Two-sided bounds for a Dirac particle in the Yukawa potential

In the continuum in three dimensions (ħ = c = 1, unit mass), the radial Dirac equations are G′ + κG/r = (1 + E − V)F and F′ − κF/r = (1 − E + V)G, with V = −0.8e^(−0.06r)/r. The less singular solution is taken at r = 0. Bound the lowest level above −1 for κ = −3 (3d5/2) and κ = 2 (3d3/2). Errors are relative to the binding energy 1 − E.

Bounds are rounded outwards (lower ones down, upper ones up). Errors come from the printed numbers.

Eliminating F shows that Q = ∫[(G′ + κG/r)²/(1 + E − V) + (1 − E + V)G²] dr vanishes on an eigenfunction. Its denominator is positive for E > −1, as V ≤ 0. Completing the square with any guess y(r) for −F/G gives Q ≥ ∫(1 + y²)(L − E)G² dr, where L = V + (1 − y² + y′ − 2κy/r)/(1 + y²). So E ≥ inf L. Since Q falls as E rises, any G with Q < 0 at a trial energy under 1 puts a level below it (Talman's minimax). Averages are taken in G². From a simple start, and with coefficients from convex optimization, each step adds the term that does best and can be rounded and proved in interval arithmetic, with near ties going to the shorter formula. A few of the others, picked by rank, are compared with it, using unrounded and uncertified optima. The tables give L at a few radii, the lower bound's error, and the time to round and prove it. Errors are measured from the middle of a validated node count's interval.

Take κ = −3 (3d5/2). As V ≥ −0.8/r, E ≥ √(1 − (0.8/3)²) ≥ 0.9637 (934%).
1. With y = 0.1371 − 0.1269r/(50 + r), y′ + 6y/r = 0.8226/r − 0.2538(175 + 3r)/(50 + r)² and L ≥ 0.99647, tightest at r ≈ 11 and 31.
2. Adding r e^(−0.1r) removes 82% of the error. That gain would be 98% as large with r/√(100 + r²) and 54% with r/(25 + r²). With y = 0.135792 − 0.1246r/(50 + r) + 0.000215r e^(−0.1r), y′ + 6y/r = 0.814752/r − 0.2492(175 + 3r)/(50 + r)² + 0.0000215(70 − r)e^(−0.1r) and L ≥ 0.996485, tightest at r ≈ 11 and 26.
3. Adding e^(−0.2r) removes 63% of the error. That gain would be 97% as large with r/(5 + r) and 27% with r/√(100 + r²). With y = 0.133 − 0.1185r/(50 + r) + 0.000584r e^(−0.1r) + 0.00304e^(−0.2r), y′ + 6y/r = 0.798/r − 0.237(175 + 3r)/(50 + r)² + 0.0000584(70 − r)e^(−0.1r) + 0.000608(30/r − 1)e^(−0.2r) and L ≥ 0.996487, tightest at r ≈ 8.0 and 17.
4. Adding r/(4 + r²) removes 55% of the error. That gain would be 99% as large with r/√(25 + r²) and 47% with r/(10 + r). With y = 0.1318 − 0.11565r/(50 + r) + 0.000793r e^(−0.1r) + 0.00599e^(−0.2r) − 0.004646r/(4 + r²), y′ + 6y/r = 0.7908/r − 0.2313(175 + 3r)/(50 + r)² + 0.0000793(70 − r)e^(−0.1r) + 0.001198(30/r − 1)e^(−0.2r) − 0.004646(28 + 5r²)/(4 + r²)² and L ≥ 0.99648765, tightest at r ≈ 8.2 and 16.
A node count gives 0.996488186 < E < 0.996488187.
step | L(5) | L(9.8) | L(16) | L(25) | L(40) | error | time
1 | 0.996699 | 0.996472 | 0.996483 | 0.996477 | 0.996493 | 0.52% | 90 ms
2 | 0.9965057 | 0.9964858 | 0.9964866 | 0.9964851 | 0.9965177 | 0.091% | 0.2 s
3 | 0.9964949 | 0.9964873 | 0.9964870 | 0.9964871 | 0.9965021 | 0.034% | 0.4 s
4 | 0.99648907 | 0.99648777 | 0.99648766 | 0.99648809 | 0.99649282 | 0.015% | 0.6 s
G = r³ e^(−0.22r) has ⟨V⟩ ≈ −0.0272450 and ⟨0.22²/(1.99668 − V)⟩ ≈ 0.0239167, whose sum is below −0.00332, so E ≤ 0.99668 (5.5%). G = r^2.49 e^(−0.179r) has ⟨V⟩ ≈ −0.02658418 and ⟨(0.51/r + 0.179)²/(1.996525 − V)⟩ ≈ 0.02310870, whose sum is below −0.003475, so E ≤ 0.996525 (1.0%). The Schrödinger equation gives about 0.996771, rest mass included, which these bounds exclude even without the node count.

Take κ = 2 (3d3/2).
1. With y = −1.1 + 1.103r/√(25 + r²), y′ − 4y/r = 4.4/r − 1.103(75 + 4r²)/(25 + r²)^(3/2) and L ≥ 0.99362, tightest at r ≈ 13.
2. Adding r e^(−0.5r) removes 85% of the error. That gain would be 89% as large with e^(−0.1r). With y = −1.5 + 1.5242r/√(25 + r²) + 0.2362r e^(−0.5r), y′ − 4y/r = 6/r − 1.5242(75 + 4r²)/(25 + r²)^(3/2) − 0.1181(6 + r)e^(−0.5r) and L ≥ 0.99546, tightest at r ≈ 3.4, 8.4 and 17.
3. Adding r/(0.25 + r²) removes 49% of the error. That gain would be 96% as large with 1/(0.5 + r). With y = −0.95 + 0.996r/√(25 + r²) + 0.146r e^(−0.5r) − 0.717r/(0.25 + r²), y′ − 4y/r = 3.8/r − 0.996(75 + 4r²)/(25 + r²)^(3/2) − 0.073(6 + r)e^(−0.5r) + 2.868(3 + 20r²)/(1 + 4r²)² and L ≥ 0.99562, tightest at r ≈ 9.1, 18 and 190.
A node count gives 0.9957879 < E < 0.9957880.
step | L(4) | L(9) | L(15) | L(23) | L(40) | error | time
1 | 0.99514 | 0.99606 | 0.99380 | 0.99623 | 0.99910 | 51% | 0.2 s
2 | 0.99602 | 0.99548 | 0.99552 | 0.99576 | 0.99722 | 7.8% | 0.2 s
3 | 0.99631 | 0.99563 | 0.99566 | 0.99574 | 0.99614 | 4.0% | 0.5 s
G = r³ e^(−0.23r) has ⟨V⟩ ≈ −0.0293916 and ⟨(5/r − 0.23)²/(1.99606 − V)⟩ ≈ 0.0254507, whose sum is below −0.00394, so E ≤ 0.99606 (6.5%). G = r^2.35 e^(−0.181r) has ⟨V⟩ ≈ −0.02996832 and ⟨(4.35/r − 0.181)²/(1.995813 − V)⟩ ≈ 0.02578085, whose sum is below −0.004187, so E ≤ 0.995813 (0.59%).

Without the node counts, the best bounds above put E(2) − E(−3) between −0.00091 and −0.00067, which fixes the sign of this spin–orbit splitting.